A two-dimensional donor with Rashba coupling, in an in-plane Zeeman field

In effective atomic units, H = ½p² + 0.25(σ_xp_y − σ_yp_x) − ½σ_x − 1/r, with Pauli matrices σ. Enclose E, the second level with even parity under x → −x combined with σ_x, in the 2D continuum.

Bounds are rounded outwards (lower ones down, upper ones up). Gaps and percentages come from the printed numbers.

Without the attraction, H₀ has the lowest band ½p² − √((0.25p_y − 0.5)² + (0.25p_x)²). At its minimum the spin lies along the field, and the energy is E₀ = −0.25²/2 − 0.5 = −0.53125. Below, a label (m, spin) stands for its normalized projection on the mirror sector, so that m = 0 with ↑ has the spinor (|↑⟩ + |↓⟩)/√2.

Giving 0.36p² to the attraction puts its second level in this sector, n = 3/2, at −(2/9)/0.72. Then the band of H₀ − 0.36p² starts at −0.25²/0.56 − 0.5 = −137/224. Together, E ≥ −0.9203.

To prove E ≥ ε, show that H − ε has at most one negative eigenvalue. For a share t of the kinetic energy, write H − ε = [t(p² + λ²)/2 − 1/r] + W. The bracket is diagonal in the Sturmians, which are Coulomb functions with the common exponent λ and ⟨1/r⟩ = 1. Its entries are tλn − 1, with n = radial nodes + |m| + ½, so only the first few are negative. If W ≥ 0, then W ≥ WP(PWP)⁻¹PW for any projector P (Aronszajn), and with P on a few Sturmians that leaves a finite matrix.

Now P takes all Sturmians with n ≤ N. The upper bound is Rayleigh–Ritz's in the same shells, with its own λ, and both are checked in interval arithmetic.
N | functions | λ | t | lower | upper | gap/binding | seconds, given λ
3/2 | 4 | 0.8 | 0.66 | −0.809 | −0.722 | 0.38 | 0.009
5/2 | 9 | 0.8 | 0.59 | −0.7665 | −0.7561 | 0.045 | 0.009
9/2 | 25 | 0.8 | 0.58 | −0.760993 | −0.760929 | 2.8e-4 | 0.01
13/2 | 49 | 0.8 | 0.58 | −0.76096213 | −0.76096162 | 2.2e-6 | 0.01
19/2 | 100 | 1 | 0.41 | −0.76096181290 | −0.76096181236 | 2.4e-9 | 0.02
The binding energy obeys 0.22971181236 ≤ E₀ − E ≤ 0.22971181290, and relative gaps use its lower end. The earlier lower bound falls short of the best upper one by 69% (shared kinetic energy).

Keeping only the lowest angular momenta, at N = 9/2 and the same λ, with t searched afresh:
max abs(m) | its weight in ψ at N = 19/2 (uncertified) | lower | upper
0 | 0.4335 | −0.97 | −0.722
1 | 0.4975 | −0.790 | −0.7585
2 | 0.0650 | −0.7627 | −0.76035
3 | 0.0038 | −0.761035 | −0.760889

The best Ritz function's moments (uncertified) are ⟨1/r⟩ ≈ 0.455, ⟨r⟩ ≈ 3.35, ⟨σ_xp_y − σ_yp_x⟩ ≈ −0.311 and ⟨σ_x⟩ ≈ 0.989.

Other levels, bounded the same way:
sector | level | lower | upper | level − E ≥ | ≤
odd mirror parity | 1 | −1.58136 | −1.58135 | −0.82040 | −0.82038
even mirror parity | 1 | −2.55396 | −2.55395 | −1.79300 | −1.79298

Varying the Zeeman field:
Zeeman field | E₀ | binding at least | at most
0 | −0.03125 | 0.28523 | 0.28525
0.25 | −9/32 | 0.23426 | 0.23427
0.5 | −0.53125 | 0.22971 | 0.22972
1 | −33/32 | 0.22670 | 0.22671
2 | −65/32 | 0.22479 | 0.22480